Raising a lower bound a few operators at a time: 4 electrons in 3 orbitals of sulfine with its H4–C–S–O dihedral at 110°

Sulfine (CH₂OS, SMILES C=S=O), turned about its C–S bond so that the dihedral H4–C–S–O is 110° (from 180°). Bond lengths in Å: C–S 1.63; S–O 1.46. We keep 4 electrons in 3 atom-centred combinations of RHF/6-31G orbitals, and freeze the other 28. They are 1 = p(C), 2 = p(S), 3 = p(O).

Let a_p and b_p remove an up and a down electron from orbital p, and E_pq = a_p†a_q + b_p†b_q. Then H = Σ h_pq E_pq + ½ Σ (pq|rs) (E_pq E_rs − δ_qr E_ps) is defined by these rounded integrals, with h_pq = h_qp and (pq|rs) = (qp|rs) = (rs|pq). Any others are set to zero. That can drop small repulsion integrals, apart from their mean field, which we add to h. With that and the rounding, this H is only a model of the active space. Energies are in millihartree.
h11 = −1175, h22 = −1432, h33 = −1710, h12 = −66, h13 = 1, h23 = −145
(11|11) = 562, (11|22) = 282, (11|33) = 223, (22|22) = 500, (22|33) = 319, (33|33) = 775
(12|12) = 4, (13|13) = 3, (23|23) = 6
(11|12) = −5, (11|13) = 9, (11|23) = −2, (22|12) = −4, (22|13) = 2, (22|23) = 8, (33|12) = −18, (33|13) = 10, (33|23) = −3
(13|23) = −2

E₀ is the lowest energy of this finite-basis H for N↑ = 2 up and N↓ = 2 down electrons. Write u_p = a_p†a_p and d_p = b_p†b_p for the occupations. ⟨H⟩ is linear in the moments, the expectation values of normal-ordered products, which make up the reduced density matrices (RDMs). As H is real, we can take the state to be real, so that a product and its adjoint have the same moment. We also average every state over exchanging up and down, so that ⟨d1⟩ = ⟨u1⟩ and so on. Minimizing ⟨H⟩ over all values of the moments that meet a chosen set of necessary conditions is a semidefinite program, and gives a lower bound (the variational 2-RDM method, or bootstrap).

The N-representability conditions that we impose are:
- Sum rules: ⟨(N↑ − 2)X⟩ = ⟨(N↓ − 2)X⟩ = 0, where X is 1, a_p†a_q or b_p†b_q.
- Products of occupations have the moments of some probability distribution over determinants. Any other moment has the box bounds ±0.5.
- The square O†O has ⟨O†O⟩ ≥ 0 for every real combination O of the operators in a chosen basis, so that their moment matrix ⟨A†B⟩ is positive semidefinite. It has a block for each way of changing N↑ and N↓, up to exchanging them: a†a (with b†b and 1), a†b, aa, ba, a†a†, a†b†, a and a†. Complete blocks give the P (pair), Q (hole pair) and G (particle–hole) conditions. With only two holes, Q alone would already be exact.

This H is small enough to diagonalize, so we do that first. To make a trial state, we take the main kets of the exact lowest state, and optimize and round their amplitudes. This trial state, which we don't normalize, gives an upper bound. In its kets, pq creates the singlet pair a_p†b_q† + a_q†b_p†, and pp creates a_p†b_p†.
ψ = 20|12 33⟩ − 13|13 22⟩ + 12|22 33⟩ + 11|11 33⟩ + 7|11 23⟩ + 2|11 22⟩
Its energy is U ≈ −4112.724, and its correlation energy, counted from the determinant of its most occupied natural orbitals, is 36. The orbitals hold 1.05, 1.24 and 1.70 electrons, each rounded separately. By the gap we mean U minus the lower bound, and by a gain or loss a rise or fall of the lower bound. We also solve with complete blocks beforehand, and use that bound and E₀ to judge our progress and decide when to stop.

We start with the operators that come nearest to annihilating ψ, those whose ⟨A†A⟩ in ψ is under 0.2 times its average over all states with this number and spin:
Block a†b: a3†b1
Block a†b†: a3†b3†
The bound is then −4487.

At each step we look for single operators or small groups that would rule out the current minimizer, and shortlist them, mainly by cheap estimates that use ψ. We try each candidate by solving again, and keep the one that raises the bound most per operator. Those that we show or work through are picked afterwards: the winner, and a sample that favours large gains and violations. Choices are made before rounding, and ties or very near ties are broken arbitrarily. Gains, losses and computed bounds follow from the rounded gaps, so a very small gain or loss shows as zero. Moments, matrix entries, weights and other diagnostics are each rounded from unrounded values, so they can disagree in the last digits, or show as zero when small. Numbers are computed in floating point unless they are called proved. Proved bounds are rounded outwards, and the windows between them come from the printed numbers, as do percentages. By the minimizer we mean the optimal moments, taken near their analytic centre if they aren't unique.

The dual solution is a certificate: it writes ⟨H⟩ as the bound plus nonnegative terms, such as weighted squares. A term's slack is its value in ψ, so the slacks add up to the gap and show where the bound, or ψ, falls short. In a tight certificate, an operator's square can therefore have a large weight only if the operator nearly annihilates ψ. A certificate's split into squares isn't unique, so squares that we quote in different places can come from different splits.

Step 1. The gap is 374. We try 23 candidates, and show 12.
Terms with most slack, taking at most one from each block: 262(0.5 − ⟨a2†a3⟩) has 70; 262(0.5 − ⟨u1a2†a3⟩) has 70.
(a) The minimizer has ⟨u1a2†a3⟩ = 0.5 (0.23 in ψ; coefficient −8 in ⟨H⟩, counting every term with this moment), ⟨u1u3⟩ = 0.5 (0.38 in ψ), ⟨u1⟩ = 0.5 and ⟨u1u2⟩ = 0. For O = a3†a1 + 0.6 a2†a1,
⟨O†O⟩ = [⟨u1⟩ − ⟨u1u3⟩] + 0.36[⟨u1⟩ − ⟨u1u2⟩] − 1.2⟨u1a2†a3⟩ = 0.00 + 0.18 − 0.60 = −0.42, against 0.004 in ψ.
Adding a2†a1 and a3†a1 would constrain ⟨u1a2†a3⟩, whose box-bound term has slack 70. They gain 158.
(b) The minimizer has ⟨a1†b3†b2a3⟩ = 0.5 (−0.06 in ψ; coefficient −8 in ⟨H⟩), ⟨a1†a3⟩ = −0.5 (−0.21 in ψ; coefficient 4 in ⟨H⟩), ⟨d3a2†a3⟩ = 0.5 (0.22 in ψ; coefficient −12 in ⟨H⟩), ⟨u3⟩ = 1, ⟨u1d2⟩ = 0.5, ⟨u2d3⟩ = 0.5, ⟨u3d3⟩ = 1 and ⟨d2a1†a3⟩ = 0. For O = a2†b1 + a3†b3 + 0.7 a2†b3,
⟨O†O⟩ = [⟨u1⟩ − ⟨u1d2⟩] + [⟨u3⟩ − ⟨u3d3⟩] + 0.49[⟨u3⟩ − ⟨u2d3⟩] − 2⟨a1†b3†b2a3⟩ + 1.4[⟨a1†a3⟩ − ⟨d2a1†a3⟩] − 1.4⟨d3a2†a3⟩ = 0.00 + 0.00 + 0.25 − 1.00 − 0.70 − 0.70 = −2.15, against 0.10 in ψ.
Adding a2†b1, a2†b3 and a3†b3 would constrain ⟨d1a2†a3⟩, ⟨d3a2†a3⟩, ⟨d3a1†a3⟩, ⟨a1†b3†b2a3⟩ and 2 more, whose box-bound terms have slack 18 + 12 + 10 + 4 + 8 = 52. They gain 143, and separately they gain 20, 4 and 0.
(c) The minimizer has ⟨d1a2†a3⟩ = 0.5 (0.06 in ψ; coefficient −8 in ⟨H⟩) and ⟨u1d3⟩ = 0.5. For O = a2†b1 + a3†b1,
⟨O†O⟩ = [⟨u1⟩ − ⟨u1d2⟩] + [⟨u1⟩ − ⟨u1d3⟩] − 2⟨d1a2†a3⟩ = 0.00 + 0.00 − 1.00 = −1.00, against 0.03 in ψ.
Adding a2†b1 would constrain ⟨d1a2†a3⟩, whose box-bound term has slack 18. It gains 20.
Gains from other candidates: a3†a2 and u3 → 54; b2†b1 and b3†b1 → 158; a2†b1 and a2†b3 → 37; a2†b3 → 4; a2a1 and a3a1 → 158; a1†b1† and a2†b2† → 13; a2†b1† → 4; a2†b2† → 6; a2† and a3† → 158.
We keep a2†a1 and a3†a1. The operator a2†a1 + 1.6 a3†a1 puts an electron into the bonding combination of p(S) and p(O), φ2 + 1.6φ3 (where φ_p is orbital p), which already holds 1.00 up electrons. So its square averages to only 0.010 in ψ, against 0.38 for a2†a1 alone. The new certificate has a2†a1 in the square of a3†a1 + 0.82 a2†a1, with weight 369.

Step 2. The gap is 215.8. We try 27 candidates, and show 12.
Terms with most slack: 40(0.5 + ⟨d2a2†a3⟩) has 27; 274⟨u2u3d2d3⟩ has 26; 180(0.5 − ⟨a1†a2⟩) has 24.
(a) The minimizer has ⟨a1†b1†b3a3⟩ = −0.5 (0.02 in ψ; coefficient 6 in ⟨H⟩), ⟨u1⟩ = 0.5, ⟨u3⟩ = 0.80, ⟨u1d1⟩ = 0 and ⟨u3d3⟩ = 0.60. For O = a1†b1† + a3†b3†,
⟨O†O⟩ = [1 − 2⟨u1⟩ + ⟨u1d1⟩] + [1 − 2⟨u3⟩ + ⟨u3d3⟩] + 2⟨a1†b1†b3a3⟩ = 0.00 + 0.00 − 1.00 = −1.00, against 0.13 in ψ.
Adding a1†b1† would constrain ⟨a1†b1†b3a3⟩, whose box-bound term has slack 3. It gains 3.0.
(b) The minimizer has ⟨d1a2†a3⟩ = 0.49 (0.06 in ψ; coefficient −8 in ⟨H⟩), ⟨u1d2⟩ = 0.5 and ⟨u1d3⟩ = 0.5. For O = a2†b1 + a3†b1,
⟨O†O⟩ = [⟨u1⟩ − ⟨u1d2⟩] + [⟨u1⟩ − ⟨u1d3⟩] − 2⟨d1a2†a3⟩ = 0.00 + 0.00 − 0.98 = −0.98, against 0.03 in ψ.
Adding a2†b1 gains 19.5.
(c) The minimizer has ⟨a1†b2†b3a3⟩ = 0.5 (−0.03 in ψ; coefficient −8 in ⟨H⟩), ⟨a1†a3⟩ = −0.5 (−0.21 in ψ; coefficient 4 in ⟨H⟩), ⟨u2d3⟩ = 0.5 and ⟨d2a1†a3⟩ = 0. For O = a2†b1 + a3†b1 + 0.8 a2†b3,
⟨O†O⟩ = [⟨u1⟩ − ⟨u1d2⟩] + [⟨u1⟩ − ⟨u1d3⟩] + 0.64[⟨u3⟩ − ⟨u2d3⟩] − 2⟨d1a2†a3⟩ + 1.6[⟨a1†a3⟩ − ⟨d2a1†a3⟩] − 1.6⟨a1†b2†b3a3⟩ = 0.00 + 0.00 + 0.19 − 0.98 − 0.80 − 0.80 = −2.39, against 0.14 in ψ.
Adding a2†b1 and a2†b3 would constrain ⟨a1†b2†b3a3⟩ and ⟨a1†a3⟩, whose box-bound terms have slack 4 + 4 = 8. They gain 37.2, and separately they gain 19.5 and 4.0.
Gains from other candidates: u2 → 16.5; b2†b1 → 1.6; d3 → 3.5; a1†b1 → 13.5; a2†b1, a2†b3 and a3†b3 → 52.6; a2†b3 → 4.0; a1†b1† and a2†b2† → 13.0; a2†b2† and a2†b3† → 36.8; a2†b2† and a3†b2† → 36.8.
We keep a2†b1, which moves an electron from p(C) to p(S) and flips its spin. The new certificate has a2†b1 in the square of a2†b1 + 0.29 a3†b1, with weight 68.

Step 3. The gap is 196.3. We try 29 candidates, and show 12.
Slack in each block or other part of the certificate, leaving out any that rounds to zero: box bounds 140, determinants 42, a†a 5, a†b 8, a†b† 1.
(a) The minimizer has ⟨d1a1†a3⟩ = −0.5 (−0.11 in ψ; coefficient 36 in ⟨H⟩), ⟨u1d1⟩ = 0 (0.15 in ψ) and ⟨u1d3⟩ = 0.5. For O = b1a1 + 0.6 b1a3,
⟨O†O⟩ = ⟨u1d1⟩ + 0.36⟨u1d3⟩ + 1.2⟨d1a1†a3⟩ = 0.00 + 0.18 − 0.60 = −0.42, against 0.19 in ψ.
Adding b1a1 and b1a3 would constrain ⟨d1a1†a3⟩, whose box-bound term has slack 11. They gain 13.1.
(b) The minimizer has ⟨a1†a3⟩ = −0.5 (−0.21 in ψ; coefficient 4 in ⟨H⟩), ⟨d2a1†a3⟩ = 0 (−0.12 in ψ; coefficient 8 in ⟨H⟩), ⟨u1⟩ = 0.5, ⟨u3⟩ = 0.81, ⟨u1d2⟩ = 0.5 and ⟨u2d3⟩ = 0.5. For O = a2†b1 + 0.7 a2†b3,
⟨O†O⟩ = [⟨u1⟩ − ⟨u1d2⟩] + 0.49[⟨u3⟩ − ⟨u2d3⟩] + 1.4[⟨a1†a3⟩ − ⟨d2a1†a3⟩] = 0.00 + 0.15 − 0.70 = −0.55, against 0.15 in ψ.
Adding a2†b3 would constrain ⟨a1†b2†b3a3⟩ and ⟨a1†a3⟩, whose box-bound terms have slack 4 + 4 = 8. It gains 17.7.
Gains from other candidates: the constant → 2.3; u2 → 15.7; d3 → 3.4; a2†b2, a2†b3 and a3†b3 → 40.6; a2†b3 and a3†b3 → 33.1; a1†b1† and a2†b2† → 13.0; a2†b2† → 6.0; a2†b3† → 11.3; a2†b3† and a3†b2† → 17.3; a3†b2† → 11.3.
We keep a2†b3, which moves an electron from p(O) to p(S) and flips its spin.

In tables, O combines the new operators, and perhaps some already in the basis, so that its square has a negative average at the minimizer.

Step 4. The gap is 178.6. We try 29 candidates, and show 9.
The off-diagonal moments that lower the minimizer's energy most, relative to ψ, are ⟨a1†a2⟩ = 0.5 (0.37 in ψ; coefficient −264 in ⟨H⟩), ⟨d3a1†a2⟩ = 0.5 (0.31 in ψ; coefficient −72 in ⟨H⟩) and ⟨d3a1†a3⟩ = −0.5 (−0.20 in ψ; coefficient 40 in ⟨H⟩).
The minimizer has ⟨a1†b3†b2a3⟩ = 0.5 (−0.06 in ψ; coefficient −8 in ⟨H⟩), ⟨u1⟩ = 0.50, ⟨u3⟩ = 0.81, ⟨u1d2⟩ = 0.5 and ⟨u3d3⟩ = 0.61. For O = a2†b1 + 0.8 a3†b3,
⟨O†O⟩ = [⟨u1⟩ − ⟨u1d2⟩] + 0.64[⟨u3⟩ − ⟨u3d3⟩] − 1.6⟨a1†b3†b2a3⟩ = 0.00 + 0.13 − 0.80 = −0.67, against 0.30 in ψ.
Adding a3†b3 would constrain ⟨d3a2†a3⟩, ⟨a1†a3⟩, ⟨a1†b3†b2a3⟩ and ⟨d3a1†a3⟩, whose box-bound terms have slack 12 + 8 + 4 + 1 = 25. It gains 15.4.
Other candidates:
add | O | ⟨O†O⟩ | in ψ | gain
u2 | a3†a1 + 0.6 u2 | −0.16 | 0.11 | 20.2
b1†b2 | a2†a1 + 0.7 b1†b2 + 0.6 a3†a1 | −0.37 | 0.46 | 0.8
a2†b2, a3†b3 | a2†b1 + 0.9 a3†b3 − 0.8 a2†b2 | −2.1 | 0.34 | 22.9
a1†b1†, a2†b2† | a1†b1† + a2†b2† + a3†b3† | −3.0 | 0.42 | 13.0
a2†b2† | a2†b2† + a3†b3† | −1.0 | 0.11 | 6.0
a2†b3† | a2†b3† − a3†b3† | −0.51 | 0.054 | 11.2
a3†b2† | a3†b2† − a3†b3† | −0.51 | 0.054 | 11.2
a1, a2, a3 | a1 − 0.7 a2 + 0.7 a3 | −0.40 | 0.21 | 19.9
We keep u2, which counts the up electrons in p(S). The new certificate has u2 in the square of a2†a1 − 0.79 u2 − 0.16 a3†a1, with weight 229.

Step 5. The gap is 158.4. We try 32 candidates, and show 9.
The minimizer has ⟨a2†b3†b2a3⟩ = −0.5 (0.03 in ψ; coefficient 12 in ⟨H⟩), ⟨u2⟩ = 0.67, ⟨u3⟩ = 0.83 and ⟨u2d3⟩ = 0.5. For O = a2†b3† + a3†b2†,
⟨O†O⟩ = 2[1 − ⟨u2⟩ − ⟨u3⟩ + ⟨u2d3⟩] + 2⟨a2†b3†b2a3⟩ = 0.00 − 1.00 = −1.00, against 0.13 in ψ.
Adding a2†b3† and a3†b2† gains 17.5, and separately they gain 11.5 and 11.5.
Other candidates:
add | O | ⟨O†O⟩ | in ψ | gain
a1†a3 | a2†a1 − 0.9 u2 − 0.5 a1†a3 | −0.15 | 0.15 | 23.5
a2†a3 | a2†a1 − 0.8 u2 + 0.5 a2†a3 | −0.10 | 0.10 | 23.5
b1†b3 | a3†a1 + 0.8 b1†b3 + 0.5 u2 | −0.73 | 0.32 | 3.9
a1†b3 | a3†b1 − 0.7 a1†b3 | −0.54 | 0.23 | 11.9
a2†b2, a3†b3 | a2†b1 + 0.9 a3†b3 − 0.8 a2†b2 | −2.1 | 0.34 | 23.9
a3†b3 | a2†b1 + 0.8 a3†b3 | −0.69 | 0.30 | 16.3
a3a1, a3a2 | a3a1 − 0.8 a3a2 | −0.10 | 0.10 | 23.3
a3†b2† | a3†b2† − a3†b3† | −0.52 | 0.054 | 11.5
We keep a1†a3, which moves an electron from p(O) to p(C). The new certificate has a1†a3 in the square of a2†a1 − 0.74 u2 − 0.38 a1†a3 + 0.23 a3†a1, with weight 243.

Step 6. The gap is 134.9. We try 29 candidates, and show 8.
Slack by part: box bounds 60, determinants 28, a†a 25, a†b 21, a†b† 1.
The minimizer has ⟨a2†b2†b3a3⟩ = −0.5 (0.01 in ψ; coefficient 12 in ⟨H⟩), ⟨u2⟩ = 0.63, ⟨u3⟩ = 0.87 and ⟨u2d3⟩ = 0.5. For O = a3†b2 − 0.8 a2†b3,
⟨O†O⟩ = [⟨u2⟩ − ⟨u2d3⟩] + 0.64[⟨u3⟩ − ⟨u2d3⟩] + 1.6⟨a2†b2†b3a3⟩ = 0.13 + 0.24 − 0.80 = −0.43, against 0.36 in ψ.
Adding a3†b2 would constrain ⟨d3a1†a2⟩ and ⟨a2†b2†b3a3⟩, whose box-bound terms have slack 11 + 6 = 17. It gains 6.3.
Other candidates:
add | O | ⟨O†O⟩ | in ψ | gain
b3†b1 | a3†a1 + b3†b1 | −0.73 | 0.52 | 6.6
d3 | a3†a1 + 0.7 d3 + 0.5 a1†a3 | −0.37 | 0.27 | 8.5
a2†b2, a3†b3 | a2†b1 + 0.9 a3†b3 − 0.8 a2†b2 | −2.2 | 0.34 | 25.1
a3†b3 | a2†b1 + 0.9 a3†b3 | −0.79 | 0.34 | 17.2
a1†b1† | a1†b1† + a3†b3† | −1.0 | 0.13 | 3.0
a3†b1† | a3†b3† + 0.8 a3†b1† | −0.30 | 0.10 | 1.0
a3†b2† | a3†b2† − a3†b3† | −0.56 | 0.054 | 12.2
We keep a3†b3, which flips the spin in p(O). The operator a3†b3 + 0.6 a2†b3 puts an electron into the bonding combination of p(O) and p(S), φ3 + 0.6φ2, which already holds 1.00 up electrons. So its square averages to only 0.0008 in ψ, against 0.14 for a3†b3 alone. The new certificate has a3†b3 in the square of a3†b3 + 0.63 a2†b3 + 0.11 a2†b1 − 0.06 a3†b1, with weight 35, and its cross terms with a3†b3 supply all of the coefficient −8 of ⟨a1†b3†b2a3⟩ in ⟨H⟩.

Step 7. The gap is 117.7. We try 28 candidates, and show 9.
Terms with most slack: 260⟨u2u3d2d3⟩ has 25; the square of a2†a1 − 0.78 u2 − 0.42 a1†a3 + 0.13 a3†a1 with weight 214 has 24; the square of a2†b1 − 0.14 a3†b1 + 0.07 a2†b3 + 0.04 a3†b3 with weight 151 has 18.
(a) The minimizer has ⟨a1†b3†b1a3⟩ = −0.5 (0.11 in ψ; coefficient 6 in ⟨H⟩), ⟨u1⟩ = 0.50 and ⟨u1u3⟩ = 0.36. For O = a3†a1 + b3†b1,
⟨O†O⟩ = 2[⟨u1⟩ − ⟨u1u3⟩] + 2⟨a1†b3†b1a3⟩ = 0.28 − 1.00 = −0.72, against 0.52 in ψ.
Adding b3†b1 gains 6.6.
(b) The minimizer has ⟨a1†b1†b3a3⟩ = −0.5 (0.02 in ψ; coefficient 6 in ⟨H⟩), ⟨u3⟩ = 0.86 and ⟨u1d3⟩ = 0.5. For O = a3†b1 − 0.7 a1†b3,
⟨O†O⟩ = [⟨u1⟩ − ⟨u1d3⟩] + 0.49[⟨u3⟩ − ⟨u1d3⟩] + 1.4⟨a1†b1†b3a3⟩ = 0.00 + 0.18 − 0.70 = −0.52, against 0.23 in ψ.
Adding a1†b3 gains 12.2.
(c) The minimizer has ⟨a2†b2†b3a3⟩ = −0.5 (0.01 in ψ; coefficient 12 in ⟨H⟩), ⟨u2⟩ = 0.64 and ⟨u2d3⟩ = 0.5. For O = a3†b2 − 0.8 a2†b3,
⟨O†O⟩ = [⟨u2⟩ − ⟨u2d3⟩] + 0.64[⟨u3⟩ − ⟨u2d3⟩] + 1.6⟨a2†b2†b3a3⟩ = 0.14 + 0.23 − 0.80 = −0.43, against 0.36 in ψ.
Adding a3†b2 gains 9.0.
Gains from other candidates: d1 → 8.7; d2 → 6.1; d3 → 8.3; a2†b2 → 7.9; b1a1, b2a2 and b3a3 → 7.6; a2†b2† → 6.0.
We keep a1†b3, which moves an electron from p(O) to p(C) and flips its spin. The operator a1†b3 + 1.1 a2†b3 puts an electron into the bonding combination of p(C) and p(S), φ1 + 1.1φ2, which already holds 0.94 up electrons. So its square averages to only 0.11 in ψ, against 0.36 for a1†b3 alone. The new certificate has a1†b3 in the square of a1†b3 − 0.86 a3†b3 + 0.52 a2†b3 − 0.06 a3†b1, with weight 54, and its cross terms with a1†b3 supply −56 of the coefficient −72 of ⟨d3a1†a2⟩ in ⟨H⟩.

Step 8. The gap is 105.5. We try 27 candidates, and show 12.
(a) The minimizer has ⟨a1†b1†b2a2⟩ = −0.5 (0.09 in ψ; coefficient 8 in ⟨H⟩) and ⟨a1†b2†b1a2⟩ = −0.5 (0.27 in ψ; coefficient 8 in ⟨H⟩). For A = a2†b1, B = a1†b1, C = a2†b2 and D = a1†b2,
⟨A†A⟩ = ⟨u1⟩ − ⟨u1d2⟩ = 0.01
⟨A†B⟩ = −⟨d1a1†a2⟩ = −0.5, ⟨B†B⟩ = ⟨u1⟩ − ⟨u1d1⟩ = 0.49
⟨A†C⟩ = ⟨a1†a2⟩ − ⟨d2a1†a2⟩ = 0.44, ⟨B†C⟩ = −⟨a1†b2†b1a2⟩ = 0.5, ⟨C†C⟩ = ⟨u2⟩ − ⟨u2d2⟩ = 0.39
⟨A†D⟩ = −⟨a1†b1†b2a2⟩ = 0.5, ⟨B†D⟩ = ⟨a1†a2⟩ − ⟨d1a1†a2⟩ = −0.06, ⟨C†D⟩ = −⟨d2a1†a2⟩ = 0.01, ⟨D†D⟩ = ⟨u2⟩ − ⟨u1d2⟩ = 0.11
So O = A + 0.6B − 0.6C − 0.5D has ⟨O†O⟩ = −1.6, against 0.04 in ψ.
Adding a1†b1, a1†b2 and a2†b2 gains 90.6, and separately they gain 6.5, 21.1 and 7.7.
(b) The minimizer has ⟨a1†b1†b2a2⟩ = −0.5 (0.09 in ψ; coefficient 8 in ⟨H⟩), ⟨u1⟩ = 0.51, ⟨u2⟩ = 0.61, ⟨u1u2⟩ = 0.12, ⟨a1†a2⟩ = 0.44 and ⟨d2a1†a2⟩ = −0.01. For O = a2†a1 + 0.7 b1†b2 − 0.5 u2,
⟨O†O⟩ = [⟨u1⟩ − ⟨u1u2⟩] + 0.49[⟨u2⟩ − ⟨u1u2⟩] + 0.25⟨u2⟩ + 1.4⟨a1†b1†b2a2⟩ − ⟨a1†a2⟩ − 0.7⟨d2a1†a2⟩ = 0.39 + 0.24 + 0.15 − 0.70 − 0.44 + 0.01 = −0.35, against 0.37 in ψ.
Adding b1†b2 gains 4.7.
Gains from other candidates: the constant, b1†b2 and b2†b1 → 11.0; b1†b3 → 5.0; b2†b1 → 3.7; b2†b3 → 1.1; a1†b1 → 6.5; a1†b2 → 21.1; a2†b2 → 7.7; a3†b2 → 14.6; a1†b2†, a2†b1† and a2†b2† → 14.1; a2†b2† → 6.0.
We keep a1†b1, a1†b2 and a2†b2. To see why a2†b1 and a1†b1 go together, note that a2†b1|11 33⟩ = −a1†b1|12 33⟩. These kets have amplitudes 11 and 20 in ψ, so they cancel in a2†b1 + 0.55 a1†b1. Its square averages to less than 0.0001 in ψ, against 0.11 for a2†b1 alone. The new certificate has a1†b1 in the square of a1†b1 + 0.89 a2†b1 − 0.84 a1†b2 + 0.43 a1†b3 + …, with weight 156, and its cross terms with a1†b1 supply all of the coefficient −264 of ⟨a1†a2⟩ in ⟨H⟩.

Step 9. The gap is 14.88. We try 27 candidates, and show 7.
Slack by part: box bounds 6.2, determinants 0.8, a†a 1.2, a†b 5.9, a†b† 0.8.
Off the diagonal, the energy is lowered most by ⟨a2†a3⟩ = 0.248 (0.233 in ψ; coefficient −580 in ⟨H⟩), ⟨a2†b2†b3a3⟩ = −0.5 (0.01 in ψ; coefficient 12 in ⟨H⟩), ⟨d1a1†a3⟩ = −0.15 (−0.11 in ψ; coefficient 36 in ⟨H⟩) and ⟨a1†a2⟩ = 0.3695 (0.3661 in ψ; coefficient −264 in ⟨H⟩).
add | O | ⟨O†O⟩ | in ψ | gain
a2†a3, b3†b2 | b3†b2 + 0.8 a2†a3 | −0.39 | 0.41 | 7.83
a3†b2 | a3†b2 − 0.8 a2†b3 | −0.48 | 0.36 | 11.34
b2a2, b3a3 | b2a2 + 0.7 b3a3 | −0.068 | 0.69 | 0.55
a1†b1†, a2†b1† | a1†b1† + 0.6 a2†b1† | −0.030 | 0 | 7.42
a1†b2† | a3†b3† + 0.2 a1†b2† | −0.017 | 0.0027 | 4.72
a2†b1† | a3†b3† + 0.2 a2†b1† | −0.017 | 0.0027 | 4.72
a2†b2† | a3†b3† + 0.9 a2†b2† | −0.86 | 0.094 | 6.00
We keep a3†b2, which moves an electron from p(S) to p(O) and flips its spin. The operator a3†b2 + 0.6 a2†b2 puts an electron into the bonding combination of p(O) and p(S), φ3 + 0.6φ2, which already holds 1.00 up electrons. So its square averages to only 0.0039 in ψ, against 0.11 for a3†b2 alone. The new certificate has a3†b2 in the square of a3†b2 + 0.34 a2†b1 + 0.33 a2†b2 − 0.21 a3†b1 + …, with weight 226, and its cross terms with a3†b2 supply −97 of the coefficient −264 of ⟨a1†a2⟩ in ⟨H⟩.

If a square averages to −v at the minimizer, forcing it up to zero should raise the bound by about kv²/2, where k is its stiffness. A new operator often gains more than that, since it allows other squares too. One extra solve gives the stiffness of every square: 1/k = gᵀ(∇²Φ)⁻¹g, where g is the gradient of that average with respect to the independent moments, and Φ = −μ Σ log det is the interior-point solver's barrier, summed over the blocks and scalar inequalities, at the central path's point with μ = gap/200. These estimates can be a poor guide, so we leave them out at steps where box bounds account for much of the gap, and out of a step's table, or its set of worked examples, if that has an estimate far above the gap.

Step 10. The gap is 3.54. We try 12 candidates, and show 9.
Slack by part: determinants 0.68, a†b 2.18, a†b† 0.68.
(a) The minimizer has ⟨u3d3⟩ = 0.676 (0.708 in ψ) and ⟨a1†a3⟩ = −0.232 (−0.214 in ψ; coefficient 4 in ⟨H⟩). For A = a3†b3† and B = a1†b3†,
⟨A†A⟩ = 1 − 2⟨u3⟩ + ⟨u3d3⟩ = 0
⟨A†B⟩ = −⟨a1†a3⟩ + ⟨d3a1†a3⟩ = 0.032, ⟨B†B⟩ = 1 − ⟨u1⟩ − ⟨u3⟩ + ⟨u1d3⟩ = 0.11
So O = A − 0.3B has ⟨O†O⟩ = −0.0093, against 0.0024 in ψ.
Adding a1†b3† would give the enlarged matrix the lowest eigenvalue −0.0081, whose eigenvector's square has stiffness 93000, which suggests a gain of 3.1. It gains 3.36.
(b) The minimizer has ⟨u3d3⟩ = 0.676 (0.708 in ψ). For A = a3†b3† and B = a3†b2†,
⟨A†A⟩ = 1 − 2⟨u3⟩ + ⟨u3d3⟩ = 0
⟨A†B⟩ = −⟨a2†a3⟩ + ⟨d3a2†a3⟩ = −0.016, ⟨B†B⟩ = 1 − ⟨u2⟩ − ⟨u3⟩ + ⟨u2d3⟩ = 0.048
So O = A + 0.3B has ⟨O†O⟩ = −0.0053, against 0.00001 in ψ.
Adding a3†b2† would give eigenvalue −0.0048 and stiffness 160000, so we expect 1.8. It gains 3.18.
(c) The minimizer has ⟨u3d3⟩ = 0.676 (0.708 in ψ) and ⟨a1†a3⟩ = −0.232 (−0.214 in ψ; coefficient 4 in ⟨H⟩). For A = a3†b3† and B = a3†b1†,
⟨A†A⟩ = 1 − 2⟨u3⟩ + ⟨u3d3⟩ = 0
⟨A†B⟩ = −⟨a1†a3⟩ + ⟨d3a1†a3⟩ = 0.032, ⟨B†B⟩ = 1 − ⟨u1⟩ − ⟨u3⟩ + ⟨u1d3⟩ = 0.11
So O = A − 0.3B has ⟨O†O⟩ = −0.0093, against 0.0024 in ψ.
Adding a3†b1† would give eigenvalue −0.0081 and stiffness 93000, so we expect 3.1. It gains 3.36.
Gains from other candidates: a1†b2† → 3.30; a1†b2†, a2†b1† and a2†b2† → 3.34; a2†b1† → 3.30; a2†b1† and a2†b2† → 3.34; a2†b2† → 1.80; a2†b3† → 3.18.
We keep a1†b3†, which puts a pair into p(C) and p(O). Note that a3†b3†|11 22⟩ = −a1†b3†|13 22⟩. These kets have amplitudes 2 and −13 in ψ, so they cancel in a3†b3† − 0.15 a1†b3†. Its square averages to 0.000002 in ψ, against 0.0027 for a3†b3† alone. The new certificate has a1†b3† in the square of a3†b3† − 0.15 a1†b3†, with weight 703.

With 13 operators added, the bound is −4112.907 and the gap is 0.183. We stop here, because little is left to gain in this way.

To judge what completing one block would gain, we can add up kv²/2 over the negative eigenvectors that it would have at the last minimizer:
block | lowest eigenvalue | Σ kv²/2 | gain
a†a | −0.00079 | 0.35 | 0.134
aa | 0.0019 | 0 | 0.000
ba | 0.0005 | 0 | 0.000
a†a† | 0 | 0 | 0.000
a†b† | −0.0067 | 0.41 | 0.166
Completing every block, which gives all of P, Q and G, would leave a gap of 0.017. Adding the T1 and T2 conditions as well, ⟨O†O + OO†⟩ ≥ 0 for every cubic O, would leave 0.017.

To see which of the first 9 choices still matter, we take each out of the final basis in turn:
operators | gain when added | loss if removed now
a2†a1, a3†a1 | 158 | 0.000
a2†b1 | 19.5 | 72.3
a2†b3 | 17.7 | 23.38
u2 | 20.2 | 0.000
a1†a3 | 23.5 | 0.000
a3†b3 | 17.2 | 15.38
a1†b3 | 12.2 | 32.6
a1†b1, a1†b2, a2†b2 | 90.6 | 90.2
a3†b2 | 11.34 | 11.31

For a proof in whole numbers, we take the conditions that we chose, and leave out operators or split blocks wherever that loses little. We then search for whole numbers near their sum-of-squares certificate for 10⟨H⟩, by lattice reduction and simulated annealing. Each Gram matrix Z below is given by its lower triangle. It is positive semidefinite, since in Gaussian elimination every pivot is positive, and so Σ Z_AB ⟨A†B⟩ ≥ 0.

a2†b1: 4949
a1†b2: −40 2685
a3†b1: 1885 0 2665
a2†b2: −1299 738 280 1742
a3†b2: 189 485 −375 752 1091
a1†b3: 0 −1605 −30 −280 −111 995
a1†b1: 707 −1248 635 −40 −30 785 913
a3†b3: 64 −24 384 −60 −183 0 −30 744
a2†b3: 1075 −189 151 −672 −60 94 30 483 710
Pivots: 4949, 2685, 1947, 899, 92, 0.78, 0.08, 488, 0.04

a3†b3†: 7037
a1†b3†: −1016 147
Pivots: 7037, 0.31

Sum rules: (N↑ − 2)(−640 a1†a2 + 80 a1†a3 − 80 a2†a3 − 1282 b1†b2 + 3200 b1†b3 + 480 b2†b3)
Subtract the averages of all these from 10⟨H⟩. For example, these coefficients of 10⟨H⟩ split as follows:
⟨a1†a2⟩: −2640 = −5844 (a†b) + 3204 (sum rules)
⟨a2†a3⟩: −5800 = −4920 (a†b) − 880 (sum rules)
⟨u3a1†a2⟩: −640 = −640 (sum rules)
⟨d3a1†a2⟩: −720 = 562 (a†b) − 1282 (sum rules)
⟨d3a1†a3⟩: 400 = −768 (a†b) − 2032 (a†b†) + 3200 (sum rules)
The part of the remainder that has only occupations is −7184 − 31880⟨u1⟩ − 34158⟨u2⟩ − 22428⟨u3⟩ + 5560⟨u1u2⟩ + 4400⟨u1u3⟩ + 6533⟨u1d1⟩ + 13274⟨u1d2⟩ + 7973⟨u1d3⟩ + 6260⟨u2u3⟩ + 6742⟨u2d2⟩ + 8181⟨u2d3⟩ + 1457⟨u3d3⟩.
Its values on determinants, each averaged with its image under the exchange of up and down, are −41130 on u1u2d1d3, −41130 on u1u2d2d3, −41130 on u1u3d2d3, −41130 on u2u3d2d3, −41129 on u1u3d1d3 and −41113 on u1u2d1d2.
Every other moment cancels.
So E₀ ≥ −41130/10. The computed bound was −4112.907, so this shorter proof gives up 0.093.

With the trial state, we have proved −4113.000 ≤ E₀ ≤ −4112.723, a window of 0.277, or 0.77% of ψ's correlation energy. Our earlier diagonalization gave E₀ ≈ −4112.741, so the lower bound is off by 0.259 and the upper by 0.018.